Anisotropic two-photon Rabi model with a Stark term: lowest level of a sector

A doublet (σz = ±1, σ₊ = σ₋† = |↑⟩⟨↓|) couples to an untruncated oscillator a. In units of a's quantum,
H = a†a + σz + 0.5σz a†a + 0.1(a²σ₊ + a†²σ₋) + 0.2(a†²σ₊ + a²σ₋).
Enclose the lowest energy E among the states that H connects to |0,↓⟩ (no quanta).

Bounds are rounded outwards (lower ones down, upper ones up). Gaps, misses and percentage errors come from the printed numbers.

a²σ₊ annihilates |0,↓⟩, and a†²σ₊ and a†²σ₋ alternately generate |0,↓⟩, |2,↑⟩, |4,↓⟩, |6,↑⟩, |8,↓⟩, …. In this chain d(n) = ⟨n|H|n⟩ and β(n) = ⟨n−1|H|n⟩², counting sites from 0.
|4j,↓⟩: d(2j) = 4j − 1 − 0.5(4j) = 2j − 1, β(2j) = 0.01(4j)(4j−1).
|4j+2,↑⟩: d(2j+1) = (4j+2) + 1 + 0.5(4j+2) = 6j + 4, β(2j+1) = 0.04(4j+2)(4j+1).
Thus d = −1, 4, 1, 10, 3, 16, 5, 22, … and β = 0, 0.08, 0.12, 1.2, 0.56, 3.6, 1.32, 7.28, ….

For any weight q > 0, a link can lower the energy by at most qψ(n)² + (β/q)ψ(n−1)², by a completed square. So H ≥ diag R, with R(n) = d(n) − q(n) − β(n+1)/q(n+1) and q(0) = 0. The weights q(2j) = 0.1(4j) and q(2j+1) = 1.25(4j+2) give
R(2j) = 2j − 1 − 0.1(4j) − 0.032(4j+1) = 1.472j − 1.032,
R(2j+1) = 6j + 4 − 1.25(4j+2) − 0.1(4j+3) = 0.6j + 1.2.
So R = −1.032, 1.2, 0.44, 1.8, 1.912, … and E ≥ R(0) = −1.032.

Now keep sites 0 to 3 exact. For the tail, q(2j) = 0.4(4j) and q(2j+1) = 1.25(4j+2) give
R(2j) = 2j − 1 − 0.4(4j) − 0.032(4j+1) = 0.272j − 1.032,
R(2j+1) = 6j + 4 − 1.25(4j+2) − 0.025(4j+3) = 0.9j + 1.425.
Beyond site 3, R(n) ≥ R(4) = −0.488 ≥ x = −1.0163, so there the pivots of H − x, eliminated inwards by p(n) = d(n) − x − β(n+1)/p(n+1), are at least q(n). From q(4) = 3.2, rounding down:
p(3): 11.0163 − 0.56/3.2 → 10.8413
p(2): 2.0163 − 1.2/10.8413 → 1.9056
p(1): 5.0163 − 0.12/1.9056 → 4.9533
p(0): 0.0163 − 0.08/4.9533 → 0.0001
All are positive, so E ≥ −1.0163. The state ψ = (100, −6, 1) has Σψ² = 10037 and Σdψ² = −10000 + 144 + 1 = −9855, and the links subtract 2(600√0.08 + 6√0.12) ≥ 343.5, so ⟨H⟩ ≤ (−9855 − 343.5)/10037 ≤ −1.016.

The coupling lowers the level by S = d(0) − E ≈ 0.0162. Each row is a separate certificate, whose pivots keep more digits than the worked ones.
last site kept | lower (pivots) | upper (chain cut there) | gap/S | time
1 | −1.01620 | −1.01594 | 0.016 | 3 ms
2 | −1.016157 | −1.016140 | 0.0010 | 3 ms
3 | −1.01615126 | −1.01615106 | 1.2e-5 | 4 ms
4 | −1.016151232 | −1.016151219 | 8.0e-7 | 4 ms

The bound −1.032 misses by 98% of S, of which 47% is ⟨R⟩ − R(0) and 53% the dropped squares. Uncertified, ⟨a†a⟩ ≈ 0.00694 and ⟨σz⟩ ≈ −0.993.

Second-order perturbation theory about site 0 gives −1 − 0.08/5 ≈ −1.0160000, which is too high by 0.93% of S. Fourth order adds (0.08/5²)(0.08/5 − 0.12/2) ≈ −0.0001408, and the sum, −1.0161408, is too high by 0.064% of S. Without the odd links (rotating-wave approximation) the lowest level is the unpaired |0,↓⟩, at −1, which is too high by 100% of S.

With the couplings scaled by λ, new round weights, and the miss and S taken from each row's upper bound:
λ | bound from the least R | E | its miss/S
0.25 | −1.002000 | [−1.001001, −1.001000] | 100%
0.5 | −1.00800 | [−1.00401, −1.00400] | 100%
1.5 | −1.0720 | [−1.0369, −1.0368] | 96%
2 | −1.1280 | [−1.0672, −1.0671] | 91%